A one-dimensional cluster A₃BC with contact forces

The real line holds three bosons A of mass 5, one particle B of mass 9 and one particle C of mass 5. H = Σpᵢ²/2mᵢ + Σgᵢⱼδ(xᵢ − xⱼ) over ten pairs (ħ = 1), where g(AA) = −1, g(AB) = −2, g(AC) = −1 and g(BC) = 2. Is A₃BC stable, and where is the bottom E of its spectrum?

Decimal bounds, including those on the margin of stability, are rounded outwards (lower ones down, upper ones up). Percentages come from the printed bounds.

A pair of reduced mass μ has the cusp exp(−κ|x|), with κ = −μg: κ(AA) = 1 × 5/2 = 5/2, κ(AB) = 2 × 45/14 = 45/7, κ(AC) = 1 × 5/2 = 5/2 and κ(BC) = −2 × 45/14 = −45/7. So A₂ is bound at −½ × 5/2 × 1 = −5/4, AB is bound at −½ × 45/7 × 2 = −45/7 and AC is bound at −½ × 5/2 × 1 = −5/4.

Hall–Post: the internal kinetic energy is the sum of the pairs' relative ones with weights (mᵢ + mⱼ)/29, and each weight divides that pair's energy. Dropping the BC repulsion leaves E ≥ −3 × (5/4)/(10/29) − 3 × (45/7)/(14/29) − 3 × (5/4)/(10/29) = −12093/196 ≥ −61.6990.

Barta: E is at least the least Hψ/ψ of any positive ψ. The product ψ of the ten cusps cancels every δ, and decays in each gap at the rate a = Σκ of the pairs spanning it. With vᵢ = −∂ᵢ ln ψ/mᵢ, the ten orderings up to reflection have
ordering | a | v | Hψ/ψ = −Σ½mv² | probability
AAABC | 195/14, 160/7, 375/14, 15/14 | −39/14, −25/14, −11/14, 20/7, 3/14 | −6445/98 | 0.0707
AAACB | 195/14, 160/7, 375/14, 90/7 | −39/14, −25/14, −11/14, 39/14, 10/7 | −115/2 | 0.0059
AABAC | 195/14, 160/7, 10, 15/14 | −39/14, −25/14, 10/7, 25/14, 3/14 | −625/14 | 0.1895
AABCA | 195/14, 160/7, 10, 195/14 | −39/14, −25/14, 10/7, −11/14, 39/14 | −115/2 | 0.0146
AACAB | 195/14, 160/7, 195/14, 90/7 | −39/14, −25/14, 25/14, 3/14, 10/7 | −625/14 | 0.0113
AACBA | 195/14, 160/7, 195/14, 195/14 | −39/14, −25/14, 25/14, 0, 39/14 | −5365/98 | 0.0105
ABAAC | 195/14, 195/14, 10, 15/14 | −39/14, 0, 11/14, 25/14, 3/14 | −2845/98 | 0.3109
ABACA | 195/14, 195/14, 10, 195/14 | −39/14, 0, 11/14, −11/14, 39/14 | −4105/98 | 0.0239
ACAAB | 195/14, 10, 195/14, 90/7 | −39/14, 11/14, −11/14, 3/14, 10/7 | −445/14 | 0.0259
BAAAC | 90/7, 195/14, 10, 15/14 | −10/7, −3/14, 11/14, 25/14, 3/14 | −265/14 | 0.3368
The least value, in AAABC, proves E ≥ −6445/98 ≥ −65.7654. The probabilities go as 1/Πa, and averaging with their unrounded values gives E ≤ −32.5918.

The v need not be a gradient. Squaring ∂ᵢ + mᵢvᵢ proves E ≥ −max Σ½mv² whenever the separation speeds of two neighbours, before and after their exchange, add up to at least −2g: 2 for AA, 4 for AB, 2 for AC and −4 for BC. The optimum rounds to this, with v reversed and negated in mirror images.
ordering | v | Σ½mv²
AAABC | −2.34, −1.34, −0.34, 2.09, 0.26 | 38.29245
AAACB | −2.29, −1.29, −0.29, 2.77, 0.6 | 38.283
AABAC | −2.58, −1.58, 0.56, 2.13, 1.02 | 38.23645
AABCA | −2.28, −1.28, 1.23, −0.88, 2.23 | 38.2683
AACAB | −2.57, −1.57, 1.1, 0.04, 1.67 | 38.25355
AACBA | −2.35, −1.35, 1.74, −0.15, 2.22 | 38.35375
ABAAC | −2.73, −0.86, 1, 2, 1.25 | 38.3667
ABACA | −2.63, −0.5, 0.99, −0.1, 2.65 | 38.44875
ACAAB | −2.69, −0.19, −0.86, 0.14, 2.01 | 38.25895
BAAAC | −2.24, −0.11, 0.89, 1.89, 1.39 | 38.3502
In AABAC, for instance, AA has 2 × 1 = 2, AB has 2.14 + 1.86 = 4 with ABAAC, BA has 1.57 + 2.43 = 4 with AAABC and AC has −1.11 + 3.11 = 2 with AABCA. Hence E ≥ −38.44875.

For an upper bound, let the rate in a gap depend freely on the two groups that it separates: a = 13.2 for A–A₂BC, 17.2 for B–A₃C, 4.2 for C–A₃B, 21.3 for A₂–ABC, 17.8 for AB–A₂C, 13.4 for AC–A₂B and 24.2 for BC–A₃.
ordering | probability | v | Σ½mv² | contacts Σga
AAABC | 0.1061 | −2.64, −1.62, −0.58, 20/9, 0.84 | 48.81 | −13.2 − 21.3 − 48.4 + 8.4 = −74.5
AAACB | 0.0259 | −2.64, −1.62, −0.58, 1.4, 86/45 | 46.16 | −13.2 − 21.3 − 24.2 + 34.4 = −24.3
AABAC | 0.1916 | −2.64, −1.62, 79/90, 1.84, 0.84 | 37.68 | −13.2 − 42.6 − 26.8 − 4.2 = −86.8
AABCA | 0.0610 | −2.64, −1.62, 79/90, 0.04, 2.64 | 44.88 | −13.2 − 42.6 + 26.8 − 13.2 = −42.2
AACAB | 0.0352 | −2.64, −1.62, 0.7, 0.12, 86/45 | 41.68 | −13.2 − 21.3 − 17.8 − 34.4 = −86.7
AACBA | 0.0459 | −2.64, −1.62, 0.7, 23/45, 2.64 | 43.81 | −13.2 − 21.3 + 35.6 − 26.4 = −25.3
ABAAC | 0.2293 | −2.64, −23/45, 0.88, 1.84, 0.84 | 30.76 | −26.4 − 35.6 − 13.4 − 4.2 = −79.6
ABACA | 0.0730 | −2.64, −23/45, 0.88, 0.04, 2.64 | 37.96 | −26.4 − 35.6 − 13.4 − 13.2 = −88.6
ACAAB | 0.0560 | −2.64, −0.04, −0.88, 0.12, 86/45 | 35.84 | −13.2 − 13.4 − 17.8 − 34.4 = −78.8
BAAAC | 0.1760 | −86/45, −0.12, 0.88, 1.84, 0.84 | 28.64 | −34.4 − 17.8 − 13.4 − 4.2 = −69.8
The unrounded entries give E ≤ −36.6881, and sums of 3, 8 and 24 such functions, with identical particles told apart and then symmetrized, give −37.0933, −37.2595 and −37.3204 (4.2 s).

Against E ≤ −37.3204, relative gaps are 65% for Hall–Post, 76% for Barta and 2.7% for the unrounded v, whose bound is −38.3132 (30 ms). Dropping the BC repulsion lowers that to −44.592. Uncertified, the optimum's multipliers (and the trial state) give probability 0.180 (0.214) to ABAAC, 0.184 (0.200) to AABAC and 0.122 (0.149) to BAAAC, the trial state's three likeliest orderings, while ⟨δ⟩ is 6.19 (6.21) for AA, 8.33 (8.38) for AB, 3.71 (3.36) for AC and 1.52 (2.16) for BC.

The same bound on the fragments gives thresholds of at least −34.6758 for C + A₃B, at least −19.1715 for A + A₂BC, at least −18.8232 for AC + A₂B, −25/2 for B + A₃C, −80/7 for AB + A₂C, at least −8.3430 for A₂ + ABC and −5 for BC + A₃. So A₃BC is stable, by at least 2.6446, or about 7.1% of |E|.